Spectral gap of a quantum graph with eleven vertices and 16 wires

The wires are BC, BI, DF, FG of length 1; AB, AJ, AK, CH, EF, EJ, GH of length 2; CD, CI, DE, GJ, HI of length 3. The Hamiltonian is −d²/dx², with ψ continuous and outgoing slopes that add up to zero at each vertex, so λ₁ = 0. Bound the gap λ₂. Does deleting a wire raise it or lower it?

Bounds are rounded outwards (lower ones down, upper ones up). Percentages and ratios come from the printed bounds.

Cutting AK disconnects the graph, so rearrangement compares it only with an interval of the same length 33 (Nicaise): λ₂ ≥ π²/1089 ≥ 0.00906.

From above, take ψ linear on each wire, with A = −2, B = −9, C = −8, D = 7, E = 11, F = 8, G = 5, H = −6, I = −11, J = 7, K = −3.

wire | ℓ | ∫ψ′² | ∫ψ | ∫ψ²
AB | 2 | 49/2 | −11 | 206/3
AJ | 2 | 81/2 | 5 | 26
AK | 2 | 1/2 | −5 | 38/3
BC | 1 | 1 | −17/2 | 217/3
BI | 1 | 4 | −10 | 301/3
CD | 3 | 75 | −3/2 | 57
CH | 2 | 2 | −14 | 296/3
CI | 3 | 3 | −57/2 | 273
DE | 3 | 16/3 | 27 | 247
DF | 1 | 1 | 15/2 | 169/3
EF | 2 | 9/2 | 19 | 182
EJ | 2 | 8 | 18 | 494/3
FG | 1 | 9 | 13/2 | 43
GH | 2 | 121/2 | −1 | 62/3
GJ | 3 | 4/3 | 18 | 109
HI | 3 | 25/3 | −51/2 | 223
all | 33 | 497/2 | −4 | 5263/3

With its mean removed, λ₂ ≤ (497/2)/(5263/3 − (−4)²/33) = 16401/115754 ≤ 0.1417.

On all such functions, ∫ψ′² − 0.141∫ψ² has the diagonal (1.218, 2.312, 1.744, 1.338, 1.004, 2.312, 1.551, 1.004, 1.338, 1.004, 0.406) and the off-diagonals −1.0235 for ℓ = 1, −0.547 for ℓ = 2 and −0.4038 for ℓ = 3. Of its pivots 1.22, 2.07, 1.24, 1.21, 0.869, 0.532, −0.417, 2.84, 0.841, 0.034, 0.069, one is negative, so these functions' gap exceeds 0.141. The rest of a general ψ vanishes at the vertices, adds its energy without a cross term, and costs at least π²/9. By Cauchy–Schwarz, 1/λ₂ ≤ 1/0.141 + 9/π², so λ₂ ≥ 0.1249. Dividing the wires into equal elements, the same two arguments give:

length | nodes | lower | upper | width/upper | time
1 | 28 | 0.1319 | 0.1338 | 1.4% | 3 ms
1/2 | 61 | 0.13218 | 0.13263 | 0.34% | 5 ms
1/4 | 127 | 0.13224 | 0.13236 | 0.091% | 20 ms
1/8 | 259 | 0.132255 | 0.132283 | 0.021% | 60 ms

On a wire of length ℓ, a solution of energy k² is fixed by its end values, which allows an exact count. The number of levels below k² is Σ⌊kℓ/π⌋ plus the number of negative Gaussian pivots of the vertex matrix with diagonal Σ cot kℓ and off-diagonals −1/sin kℓ.

Here every kℓ is below π, so only the pivots count.

k | pivots, A to K | count
0.36367 | 3.37, 5.71, 3.41, 3.30, 2.38, 1.43, −1.27, 7.46, 2.31, 0.030, 0.0045 | 1
0.36368 | 3.37, 5.71, 3.41, 3.29, 2.38, 1.43, −1.27, 7.46, 2.31, 0.030, −0.0035 | 2

The count alone gives 0.1322558 ≤ λ₂ ≤ 0.1322632, and its lower bound is 15 times the first one.

Deleting a wire removes both a connection and some length. The same count is repeated for each wire that lies on a loop.

deleted | trial ψ at its vertices | new λ₂ ≥ | new λ₂ ≤ | change of midpoint
CD | −8, 7 | 0.084741 | 0.084743 | −36%
GH | 5, −6 | 0.076766 | 0.076767 | −42%
AJ | −2, 7 | 0.069019 | 0.069021 | −48%
AB | −2, −9 | 0.064643 | 0.064644 | −51%
HI | −6, −11 | 0.13664 | 0.13665 | +3.3%
DE | 7, 11 | 0.14180 | 0.14181 | +7.2%
EJ | 11, 7 | 0.10786 | 0.10787 | −18%
CI | −8, −11 | 0.15127 | 0.15128 | +14%
EF | 11, 8 | 0.13746 | 0.13747 | +3.9%
FG | 8, 5 | 0.10477 | 0.10478 | −21%
BI | −9, −11 | 0.12314 | 0.12315 | −6.9%
CH | −8, −6 | 0.13433 | 0.13434 | +1.6%
GJ | 5, 7 | 0.13744 | 0.13745 | +3.9%
BC | −9, −8 | 0.13112 | 0.13113 | −0.86%
DF | 7, 8 | 0.13235 | 0.13236 | +0.07%

Among these, the largest rise is 14%, for CI, and the largest fall is 51%, for AB.